Frustration among twelve commuting Pauli strings on five qubits

Each site has a spin ½ with Pauli matrices X, Y, Z, and a string is a product of these. Using the relations among its commuting terms, find the lowest eigenvalue E₀ of
  (a) H = −X₁Y₂ + X₁Y₃ − Y₂Y₃ − X₄X₅ − Y₂Z₄Y₅ − Y₃Y₄Z₅ − Y₃Z₄Y₅ − Z₁X₂Z₃X₄ + Z₁X₂Z₃X₅ − Y₁Z₂Z₃X₅ − X₁Y₂X₄X₅ − Y₂Y₃X₄X₅
  (b) H = −Y₁Y₂ − 2Y₁Y₃ − 2Y₂Y₃ − Z₄Z₅ − Y₁X₄X₅ − 2Y₁Y₄Y₅ − Y₂X₄X₅ − Y₂Y₄Y₅ + 2Y₃X₄X₅ − X₁Z₂X₃Z₄ − 2Z₁Z₂Z₃Z₅ − 2Y₂Y₃Z₄Z₅
  (c) H = Y₁Y₂ − Y₁Y₃ + Y₂Y₃ − X₄Y₅ − Y₁Y₄Z₅ − Y₂Y₄Z₅ − Y₂Z₄X₅ + Y₃Y₄Z₅ + X₁Z₂Z₃X₄ + Z₁Z₂X₃X₄ − Y₁Y₃X₄Y₅ − Y₂Y₃X₄Y₅
  (d) H = −2Y₁X₂ − 2Y₁Y₃ − X₂Y₃ + 2X₄X₅ + Y₁Y₄Z₅ + 2X₂Y₄Z₅ − X₂Z₄Y₅ − Y₃Y₄Z₅ − Y₃Z₄Y₅ − 2X₁Y₂X₃X₄ − Z₁Z₂X₃X₅ − 2X₁Y₂Z₃Z₄Z₅

(a) Give each string the sign that H favours: g₁ = X₁Y₂, g₂ = −X₁Y₃, g₃ = Y₂Y₃, g₄ = X₄X₅, g₅ = Y₂Z₄Y₅, g₆ = Y₃Y₄Z₅, g₇ = Y₃Z₄Y₅, g₈ = Z₁X₂Z₃X₄, g₉ = −Z₁X₂Z₃X₅, g₁₀ = Y₁Z₂Z₃X₅, g₁₁ = X₁Y₂X₄X₅, g₁₂ = Y₂Y₃X₄X₅. With the projectors uₖ = (1 − gₖ)/2,
  H = −12 + 2u₁ + 2u₂ + 2u₃ + 2u₄ + 2u₅ + 2u₆ + 2u₇ + 2u₈ + 2u₉ + 2u₁₀ + 2u₁₁ + 2u₁₂.

Where a product is −1, at least one factor is −1. Among the frustrated products are
  g₁g₂g₃ = (−Y₂Y₃)(Y₂Y₃) = −1, so u₁ + u₂ + u₃ ≥ 1
  g₄g₈g₉ = (Z₁X₂Z₃X₅)(−Z₁X₂Z₃X₅) = −1, so u₄ + u₈ + u₉ ≥ 1
With weights 2 and 2 they add up to 2u₁ + 2u₂ + 2u₃ + 2u₄ + 2u₈ + 2u₉ ≥ 4. No coefficient exceeds H's, so E₀ ≥ −12 + 4 = −8.

The strings g₁, g₂, g₄, g₅ and g₈ are independent, so some state has g₁ = g₄ = g₅ = 1, g₂ = g₈ = −1. In it
  g₃ = −g₁g₂ = 1
  g₆ = −g₁g₂g₄g₅ = 1
  g₇ = −g₁g₂g₅ = 1
  g₉ = −g₄g₈ = 1
  g₁₀ = −g₁g₄g₈ = 1
  g₁₁ = g₁g₄ = 1
  g₁₂ = −g₁g₂g₄ = 1
It pays for g₂ and g₈, and has energy −12 + 2 + 2 = −8. The bounds meet, so E₀ = −8.

(b) Let g₁ = Y₁Y₂, g₂ = Y₁Y₃, g₃ = Y₂Y₃, g₄ = Z₄Z₅, g₅ = Y₁X₄X₅, g₆ = Y₁Y₄Y₅, g₇ = Y₂X₄X₅, g₈ = Y₂Y₄Y₅, g₉ = −Y₃X₄X₅, g₁₀ = X₁Z₂X₃Z₄, g₁₁ = Z₁Z₂Z₃Z₅, g₁₂ = Y₂Y₃Z₄Z₅. Then
  H = −18 + 2u₁ + 4u₂ + 4u₃ + 2u₄ + 2u₅ + 4u₆ + 2u₇ + 2u₈ + 4u₉ + 2u₁₀ + 4u₁₁ + 4u₁₂.

Among the frustrated products are
  g₂g₅g₉ = (Y₃X₄X₅)(−Y₃X₄X₅) = −1, so u₂ + u₅ + u₉ ≥ 1
  g₄g₇g₈ = (−Y₂Y₄Y₅)(Y₂Y₄Y₅) = −1, so u₄ + u₇ + u₈ ≥ 1
  g₁g₁₀g₁₁g₁₂ = (Z₁X₂X₃Z₄)(Z₁Z₂Z₃Z₅)(Y₂Y₃Z₄Z₅) = (−Y₂Y₃Z₄Z₅)(Y₂Y₃Z₄Z₅) = −1, so u₁ + u₁₀ + u₁₁ + u₁₂ ≥ 1
With weights 2, 2 and 2 they add up to 2u₁ + 2u₂ + 2u₄ + 2u₅ + 2u₇ + 2u₈ + 2u₉ + 2u₁₀ + 2u₁₁ + 2u₁₂ ≥ 6, so E₀ ≥ −18 + 6 = −12.

The strings g₁, g₂, g₄, g₅ and g₁₀ are independent, so some state has g₁ = g₂ = g₄ = 1, g₅ = g₁₀ = −1. In it
  g₃ = g₁g₂ = 1
  g₆ = −g₄g₅ = 1
  g₇ = g₁g₅ = −1
  g₈ = −g₁g₄g₅ = 1
  g₉ = −g₂g₅ = 1
  g₁₁ = −g₂g₄g₁₀ = 1
  g₁₂ = g₁g₂g₄ = 1
It pays for g₅, g₇ and g₁₀, and has energy −18 + 2 + 2 + 2 = −12. The bounds meet, so E₀ = −12.

(c) Let g₁ = −Y₁Y₂, g₂ = Y₁Y₃, g₃ = −Y₂Y₃, g₄ = X₄Y₅, g₅ = Y₁Y₄Z₅, g₆ = Y₂Y₄Z₅, g₇ = Y₂Z₄X₅, g₈ = −Y₃Y₄Z₅, g₉ = −X₁Z₂Z₃X₄, g₁₀ = −Z₁Z₂X₃X₄, g₁₁ = Y₁Y₃X₄Y₅, g₁₂ = Y₂Y₃X₄Y₅. Then
  H = −12 + 2u₁ + 2u₂ + 2u₃ + 2u₄ + 2u₅ + 2u₆ + 2u₇ + 2u₈ + 2u₉ + 2u₁₀ + 2u₁₁ + 2u₁₂.

Among the frustrated products are
  g₁g₁₁g₁₂ = (−Y₂Y₃X₄Y₅)(Y₂Y₃X₄Y₅) = −1, so u₁ + u₁₁ + u₁₂ ≥ 1
  g₂g₅g₈ = (Y₃Y₄Z₅)(−Y₃Y₄Z₅) = −1, so u₂ + u₅ + u₈ ≥ 1
  g₄g₆g₇ = (−Y₂Z₄X₅)(Y₂Z₄X₅) = −1, so u₄ + u₆ + u₇ ≥ 1
With weights 2, 2 and 2 they add up to 2u₁ + 2u₂ + 2u₄ + 2u₅ + 2u₆ + 2u₇ + 2u₈ + 2u₁₁ + 2u₁₂ ≥ 6, so E₀ ≥ −12 + 6 = −6.

The strings g₁, g₂, g₄, g₅ and g₉ are independent, so some state has g₁ = g₂ = g₄ = g₅ = g₉ = 1. In it
  g₃ = g₁g₂ = 1
  g₆ = −g₁g₅ = −1
  g₇ = g₁g₄g₅ = 1
  g₈ = −g₂g₅ = −1
  g₁₀ = g₂g₉ = 1
  g₁₁ = g₂g₄ = 1
  g₁₂ = −g₁g₂g₄ = −1
It pays for g₆, g₈ and g₁₂, and has energy −12 + 2 + 2 + 2 = −6. The bounds meet, so E₀ = −6.

(d) Let g₁ = Y₁X₂, g₂ = Y₁Y₃, g₃ = X₂Y₃, g₄ = −X₄X₅, g₅ = −Y₁Y₄Z₅, g₆ = −X₂Y₄Z₅, g₇ = X₂Z₄Y₅, g₈ = Y₃Y₄Z₅, g₉ = Y₃Z₄Y₅, g₁₀ = X₁Y₂X₃X₄, g₁₁ = Z₁Z₂X₃X₅, g₁₂ = X₁Y₂Z₃Z₄Z₅. Then
  H = −18 + 4u₁ + 4u₂ + 2u₃ + 4u₄ + 2u₅ + 4u₆ + 2u₇ + 2u₈ + 2u₉ + 4u₁₀ + 2u₁₁ + 4u₁₂.

Among the frustrated products are
  g₂g₅g₈ = (−Y₃Y₄Z₅)(Y₃Y₄Z₅) = −1, so u₂ + u₅ + u₈ ≥ 1
  g₁g₉g₁₁g₁₂ = (Y₁X₂Y₃Z₄Y₅)(Z₁Z₂X₃X₅)(X₁Y₂Z₃Z₄Z₅) = (−X₁Y₂Z₃Z₄Z₅)(X₁Y₂Z₃Z₄Z₅) = −1, so u₁ + u₉ + u₁₁ + u₁₂ ≥ 1
With weights 2 and 2 they add up to 2u₁ + 2u₂ + 2u₅ + 2u₈ + 2u₉ + 2u₁₁ + 2u₁₂ ≥ 4, so E₀ ≥ −18 + 4 = −14.

The strings g₁, g₂, g₄, g₅ and g₁₀ are independent, so some state has g₁ = g₂ = g₄ = g₅ = g₁₀ = 1. In it
  g₃ = g₁g₂ = 1
  g₆ = g₁g₅ = 1
  g₇ = g₁g₄g₅ = 1
  g₈ = −g₂g₅ = −1
  g₉ = g₂g₄g₅ = 1
  g₁₁ = −g₁g₄g₁₀ = −1
  g₁₂ = g₂g₅g₁₀ = 1
It pays for g₈ and g₁₁, and has energy −18 + 2 + 2 = −14. The bounds meet, so E₀ = −14.